Classical Heisenberg spins on the breathing kagome lattice, with J₁, J₂, J₄, J₄′ and J₅

The infinite breathing kagome lattice has sites (0,0), (2,0), (0,2), repeated with periods (5,0) and (0,5), with metric R² = x² + xy + y². Each site has a classical unit vector S in three dimensions, and H = Σ J Sᵢ·Sⱼ, counting each pair once, with couplings labelled by symmetry class.

class | R² | example | pairs per site
1 | 4 | (0,0) to (2,0) | 1
2 | 9 | (−3,0) to (0,0) | 1
4 | 25 | (0,0) to (5,0) | 2
4′ | 25 | (0,2) to (5,2) | 1
5 | 39 | (0,0) to (5,2) | 2

Bound the ground-state energy per site, E₀, for (J₁, J₂, J₄, J₄′, J₅) = (−10, 4, −3, 1, −3), (8, 2, 1, 2, −1), (10, 4, 1, 2, 1) and (−12, 9, 4, −6, 12).

Upper bounds given as decimals are rounded up. Gaps come from the printed bounds.

The Luttinger–Tisza method relaxes |S| = 1 on every site to ⟨|S|²⟩ = 1 on average. The energy is then a quadratic form in Fourier modes, so E₀ ≥ min λ(k), where λ is the lowest eigenvalue of Λ = ½ Σ J e^(ik·r), summed over the separations r from one sublattice to another. Here k·r = ux + vy, and the sublattices are those of (0,0), (0,2) and (2,0). The nonzero upper entries are
Λ₁₁ = J₄(cos 5u + cos 5v) + J₄′ cos(5u−5v)
Λ₁₂ = (1/2)J₁ e^(2iv) + (1/2)J₂ e^(−3iv) + (1/2)J₅(e^(i(5u+2v)) + e^(i(−5u+7v)))
Λ₁₃ = (1/2)J₁ e^(2iu) + (1/2)J₂ e^(−3iu) + (1/2)J₅(e^(i(7u−5v)) + e^(i(2u+5v)))
Λ₂₂ = J₄(cos(5u−5v) + cos 5v) + J₄′ cos 5u
Λ₂₃ = (1/2)J₁ e^(i(2u−2v)) + (1/2)J₂ e^(i(−3u+3v)) + (1/2)J₅(e^(i(7u−2v)) + e^(i(2u−7v)))
Λ₃₃ = J₄(cos 5u + cos(5u−5v)) + J₄′ cos 5v

Symmetric points of the zone, with some exact eigenvalues, are:
k₁ = (0°, 0°): (4J₄ + 2J₄′ − J₁ − J₂ − 2J₅)/2 (×2), J₁ + J₂ + 2J₄ + J₄′ + 2J₅
k₂ = (36°, 0°): (2J₅ − J₁ − J₂ − 2J₄′)/2, and two more
k₃ = (−24°, 24°): (−J₁ − J₂ − 2J₄ − J₄′ − 2J₅)/2, (2J₁ − J₂ − 2J₄ − J₄′ − 2J₅)/2, (2J₂ + 4J₅ − J₁ − 2J₄ − J₄′)/2

For (−10, 4, −3, 1, −3), in terms of each class's mean C = ⟨Sᵢ·Sⱼ⟩, the energy per site is E = −10C₁ + 4C₂ − 6C₄ + C₄′ − 6C₅ ≥ −27. A squared sum of the spins a, b, c, … of a cluster is never negative, and averaging it over the cluster's symmetry images constrains these means. Brackets give the classes of its pairs.
On the triangle a (0,0), b (5,2), c (2,5) [bc in class 2; ab, ac in 5], ⟨|b + c − 2a|²⟩ = 6 + 2C₂ − 8C₅, so L₁ = 3 + C₂ − 4C₅ ≥ 0.
On the straight row a (−3,0), b (0,0), c (2,0) [bc in 1; ab in 2; ac in 4], ⟨|a + b − 2c|²⟩ = 6 − 4C₁ + 2C₂ − 4C₄, so L₂ = 3 − 2C₁ + C₂ − 2C₄ ≥ 0.
On (0,0), (0,2), (5,2) [ab in 1; bc in 4′; ac in 5], ⟨|2a − b − c|²⟩ = 6 − 4C₁ + 2C₄′ − 4C₅, so L₃ = 3 − 2C₁ + C₄′ − 2C₅ ≥ 0. So E + 17 = L₁ + 3L₂ + L₃ + 2(1 − C₁) ≥ 0.
In floating point, λ = −17, −7.6771, −13/2 at the symmetric points. The least found is −17, at k₁.
Collinear spins at azimuth k·r + φ on the site at r (one φ for each sublattice), with k = (0°, 0°), φ = (0°, 0°, 0°), all at polar angle 90° (as whenever none is given), have C = (1, 1, 1, 1, 1) and E = −17. So E₀ = −17. Relative to the size of the upper bound, the gaps were 59% (bonds) and 0 (squares).

For (8, 2, 1, 2, −1), E = 8C₁ + 2C₂ + 2C₄ + 2C₄′ − 2C₅ ≥ −16.
On (0,0), (2,0), (0,2) [all pairs in class 1], ⟨|a + b + c|²⟩ = 3 + 6C₁, so L₄ = 1 + 2C₁ ≥ 0.
On (0,−3), (−3,0), (0,0) [all pairs in class 2], ⟨|a + b + c|²⟩ = 3 + 6C₂, so L₅ = 1 + 2C₂ ≥ 0.
On a (0,−3), b (−5,0), c (0,0), d (−5,2), e (0,2) [bd, ce in 1; ac in 2; ab, cd in a further class 3, with R² = 19; ad, ae, bc in 4; de in 4′; be in 5], ⟨|a − b + c + d + 2e|²⟩ = 8 + 2C₁ + 2C₂ + 4C₄ + 4C₄′ − 4C₅, so L₆ = 4 + C₁ + C₂ + 2C₄ + 2C₄′ − 2C₅ ≥ 0. So E + 8 = (7/2)L₄ + (1/2)L₅ + L₆ ≥ 0.
Here λ = 0, −8, −6 at the symmetric points. The least found is −8, at k₂.
Coplanar spins with k = (44°, 16°), φ = (0°, 110.3°, 163.2°) have C = (−0.47914, 0.72549, −0.45281, −0.45281, 0.91030) and E ≤ −6.0139. Noncoplanar spins with periods (10,0), (0,10), pointing along [0,−1,−1] at (0,0); [−1,0,1] at (2,0); [1,1,0] at (0,2); [0,1,−1] at (5,0); [0,−1,1] at (0,5); [−1,1,0] at (0,−3); [1,0,1] at (−3,0); [−1,−1,0] at (5,2); [1,0,−1] at (2,5); [0,1,1] at (5,5); [1,−1,0] at (5,−3); [−1,0,−1] at (−3,5), have C = (−1/2, −1/2, 0, −1, 1/2) and E = −8. So E₀ = −8. The gaps were 100% (bonds) and 0 (squares). The lower bound used only ⟨|S|²⟩ = 1, so it holds for every mode. The uniform mode has eigenvalue 12, so at magnetization M, E ≥ −8 + 20M², and a field h ≥ 40, which adds −hM, saturates the spins.

For (10, 4, 1, 2, 1), E = 10C₁ + 4C₂ + 2C₄ + 2C₄′ + 2C₅ ≥ −20.
On the sites of L₃, L₇ = ⟨|a + b + c|²⟩ = 3 + 2C₁ + 2C₄′ + 2C₅ ≥ 0.
On the sites of L₂, L₈ = ⟨|a + b + c|²⟩ = 3 + 2C₁ + 2C₂ + 2C₄ ≥ 0. So E + 10 = 3L₄ + L₅ + L₇ + L₈ ≥ 0.
Here λ = −4, −8, −10 at the symmetric points. The least found is −10, at k₃.
Coplanar spins with k = (24°, −24°), φ = (0°, 168°, −168°) have C = (−1/2, −1/2, −1/2, −1/2, −1/2) and E = −10. So E₀ = −10. The gaps were 100% (bonds) and 0 (squares).

For (−12, 9, 4, −6, 12), E = −12C₁ + 9C₂ + 8C₄ − 6C₄′ + 24C₅ ≥ −59.
On (2,−5), (−5,0), (0,2) [all pairs in class 5], ⟨|a + b + c|²⟩ = 3 + 6C₅, so L₉ = 1 + 2C₅ ≥ 0.
On (0,0), (5,0), (0,5) [ab, ac in 4; bc in 4′], L₁₀ = ⟨|a + b + c|²⟩ = 3 + 4C₄ + 2C₄′ ≥ 0.
On (0,0), (7,0), (0,7) [all pairs in a further class 6′, with R² = 49], ⟨|a + b + c|²⟩ = 3 + 6C₆′, so 1 + 2C₆′ ≥ 0. On a (0,−5), b (2,−5), c (−5,0), d (2,0), e (−5,2), f (0,2) [ab, ce, df in 1; ac, bd, ef in 4′; ad, ae, bc, bf, cf, de in 5; af, be, cd in 6′], ⟨|a − b − c + d + e − f|²⟩ = 6 − 6C₁ − 6C₄′ + 12C₅ − 6C₆′, so 1 − C₁ − C₄′ + 2C₅ − C₆′ ≥ 0. Adding these two with weights 1 and 2 cancels C₆′ and leaves L₁₁ = 3 − 2C₁ − 2C₄′ + 4C₅ ≥ 0. So E + 59/2 = (9/2)L₅ + 2L₉ + 2L₁₀ + 5L₁₁ + 2(1 − C₁) ≥ 0.
Here λ = −17/2, −25.9507, −59/2 at the symmetric points. The least found is −59/2, at k₃.
Coplanar spins with k = (24°, −24°), φ = (0°, 48°, −48°) have C = (1, −1/2, −1/2, −1/2, −1/2) and E = −59/2. So E₀ = −59/2. The gaps were 100% (bonds) and 0 (squares).